Moment hierarchy for the mixed-spin (1/2, 1) Heisenberg model on a bond-depleted triangular lattice, J = (1, 0.3)

Spins 1/2 (A sites) and 1 (B sites) sit on an infinite triangular lattice with 1/2 of its bonds removed. Its 2D cell has four sites (A1, A2, B1, B2), and B2(0,1) is B2 shifted by (0,1) cells. Each cell's six bonds form two symmetry classes:
class 1, J₁ = 1: A1–B1, A1–B2, A2–B1, A2–B2(0,1) (making chains)
class 2, J₂ = 0.3: A1–A2(−1,0), A1–A2(−1,−1) (making chains)
H = Σ J Sᵢ·Sⱼ counts each bond once, with ħ = 1. Bound the ground-state energy per site, e.

Bounds and proved ranges are rounded outwards (lower ends down, upper ends up). Gaps and percentages come from the printed numbers.

Let c₁, c₂ be the means of ⟨S·S⟩ over each class. Then e = c₁ + 0.15 c₂. Squares give a first bound. Their four-spin terms cancel by S×S = iS, and an unbonded pair is given its extreme S·S.
Let S be A1's spin, and L₁ the sum over B1, B2 and L₂ the sum over A2(−1,0), A2(−1,−1). For U = −3.1 S − 0.5 L₁ − 0.1 L₂ + iS×(L₁ + 0.1 L₂) and V = 1.5 + S·(L₁ + 0.1 L₂),
  0 ≤ U†·U + V² = 9.4575 + 10.3 S·L₁ + 1.51 S·L₂ + L₁² + 0.25 L₁·L₂ + 0.0175 L₂².
On average S·L₁ = 2c₁, S·L₂ = 2c₂, L₁² ≤ 6, L₁·L₂ ≤ 2 and L₂² ≤ 2, so 20.6 c₁ + 3.02 c₂ ≥ −15.9925.
Multiplying by 0.04854 gives e ≥ −0.77628 + R, with the remainder R = 0.00008 c₁ + 0.00341 c₂ (rounded away from zero). Since c₁ ≥ −1 and c₂ ≥ −3/4, R ≥ −0.00264. So e ≥ −0.7790.

Any state bounds e from above. These repeat a unit along the given cell vectors, perhaps with commuting or disjoint gates on top, so that interval arithmetic can evaluate them on the infinite lattice.
optimized unit | repeated by | e ≤
eight unentangled spins | (2,0) (0,1) | −0.5375 + 10⁻⁶
eight spins with 12 commuting gates exp(−iθSᶻSᶻ), one a bond, in local axes | (2,0) (0,1) | −0.7168
two 12-site clusters | (2,1) (2,−2) | −0.7243
two 12-site clusters joined by four 3-site gates | (2,1) (2,−2) | −0.7409

The matrix ⟨P†Q⟩ over any list of operators is positive semidefinite in every state. A ground state averaged over symmetries keeps its energy, so entries can be equated under translations and 4 point operations, and many vanish or coincide by spin symmetries and time reversal. Optimizing over the remaining entries, or moments, is a semidefinite program, whose dual certificate is verified in interval arithmetic. Lists are centred on A1 and B1, with 1 included, and reach is the sum of an operator's sites' distances from the centre, in bonds. For example, with A1, B1, A2(−1,0) as sites 0 to 2, the matrix's real part, summed over components, includes
P \ Q | S₀ | S₁ | S₂ | iS₀×S₁ | iS₀×S₂
S₀ | 3/4 | c₁ | c₂ | −c₁ | −c₂
S₁ | c₁ | 2 | ⟨S₁·S₂⟩ | c₁ | 0
S₂ | c₂ | ⟨S₁·S₂⟩ | 3/4 | 0 | c₂
iS₀×S₁ | −c₁ | c₁ | 0 | 1 − (1/2)c₁ | (1/2)⟨S₁·S₂⟩
iS₀×S₂ | −c₂ | 0 | c₂ | (1/2)⟨S₁·S₂⟩ | 3/8 − (1/2)c₂

rung | operators added (how many at each centre) | moments | e ≥ | relative gap to −0.7409 | uncertified c₁, c₂ | seconds
1 | Sᵢ to reach 1 (5+3) | 7 | −1.3373 | 80% | −1.22, −0.75 | <0.1
2 | Sᵢ to reach 4 (43+35) | 97 | −1.3373 | 80% | −1.22, −0.75 | <0.1
3 | Sᵢ·Sⱼ on bonds to reach 7 (52+40) | 251 | −0.8979 | 21% | −0.84, −0.38 | 0.2
4 | Sᵢ×Sⱼ on bonds to reach 5 (28+22) | 407 | −0.7776 | 5.0% | −0.75, −0.18 | 0.3
5 | rank-2 SᵢSⱼ on bonds to reach 5 (28+22) | 407 | −0.7776 | 5.0% | −0.75, −0.18 | 0.3
6 | products of spins two steps apart to reach 2 (42+21) | 907 | −0.7586 | 2.4% | −0.74, −0.15 | 0.9
7 | three-spin products to reach 3 (56+28) | 1322 | −0.7537 | 1.7% | −0.73, −0.16 | 2
8 | Sᵢ to reach 5 (65+55); Sᵢ×Sⱼ on bonds to reach 7 (52+40); rank-2 SᵢSⱼ on bonds to reach 7 (52+40); products of spins two steps apart to reach 6 (258+201) | 4286 | −0.7512 | 1.4% | −0.73, −0.15 | 39
Rank 2 is the symmetric traceless part of the tensor product, and pairs two steps apart get all three products. Three-spin products live on connected triples, as Sᵢ(Sⱼ·Sₖ) and Sᵢ·(Sⱼ×Sₖ). The levels of a two-arm star require 2c₁ ≥ −1.5, but rungs 1, 2 and 3 have −2.44, −2.44 and −1.68. Rung 4 has −1.50.

Starting from rung 7's −0.7537, each group of operators is either dropped or extended by one shell, and the extensions' gains were used to choose rung 8:
operators | e ≥ if dropped | next reach (how many) | moments | e ≥ if extended
Sᵢ | −0.7611 | 5 (65+55) | 1631 | −0.7534
Sᵢ·Sⱼ on bonds | −0.7542 | 9 (80+70) | 1537 | −0.7537
Sᵢ×Sⱼ on bonds | −0.7592 | 7 (52+40) | 1670 | −0.7535
rank-2 SᵢSⱼ on bonds | −0.7537 | 7 (52+40) | 1670 | −0.7537
products of spins two steps apart | −0.7564 | 4 (120+87) | 2193 | −0.7521
three-spin products | −0.7586 | 5 (80+52) | 1985 | −0.7536
Dropping Sᵢ costs most, 0.0074 or 58% of that rung's gap. Of the extensions that were run, that of products of spins two steps apart gains most, 0.0016 or 13% of that rung's gap. Adding Sᵢ·Sⱼ on bonds gained 0.4394 at first, but only 0.0005 of that is lost by dropping them now.

Rung 8 raises the −0.7790 worked out above to −0.7512, with a separate certificate that isn't printed. So −0.7512 ≤ e ≤ −0.7409, which is 0.2034 to 0.2137 below the unentangled state's −0.5375. Quantum Monte Carlo on 896 sites at temperature 1/20 gives an uncertified −0.7433 ± 0.0001, 77% of the way from the lower bound to the upper. Minimizing and maximizing a mean under rung 7 and e ≤ −0.7409 bounds it too.
symmetry-averaged mean | rung 8, uncertified | best trial state | proved range
c₁ | −0.728 | −0.724 | −0.734 to −0.705
c₂ | −0.152 | −0.113 | −0.238 to −0.052
S·S on A1–B1(−1,0) (2 steps) | 0.344 | not run | 0.101 to 0.437
S·S on A1–B1(−1,−1) (2 steps) | 0.342 | not run | 0.100 to 0.434
S·S on A1–A1(1,0) (3 steps) | −0.131 | not run | −0.239 to 0.002
S·S on A1–B1(0,−1) (3 steps) | −0.345 | not run | −0.474 to −0.191
S·S on A1–A2(−2,0) (4 steps) | 0.133 | not run | not run

At other values of J₂, rung 7 and a state with commuting gates, its repeating unit and angles chosen afresh for each row, give these bounds, beside the rung's uncertified means:
J₂ | e ≥ | e ≤ | relative gap | c₁ | c₂ | S·S on A1–B1(−1,0)
−0.3 | −0.7519 | −0.7153 | 5.1% | −0.73 | 0.14 | −0.35
−0.1 | −0.7387 | −0.7001 | 5.5% | −0.73 | 0.12 | −0.32
0.1 | −0.7392 | −0.7003 | 5.6% | −0.73 | −0.13 | 0.34
0.5 | −0.7709 | −0.7354 | 4.8% | −0.72 | −0.18 | 0.38
0.7 | −0.7905 | −0.7559 | 4.6% | −0.72 | −0.21 | 0.40
1.1 | −0.8364 | −0.8026 | 4.2% | −0.70 | −0.25 | 0.42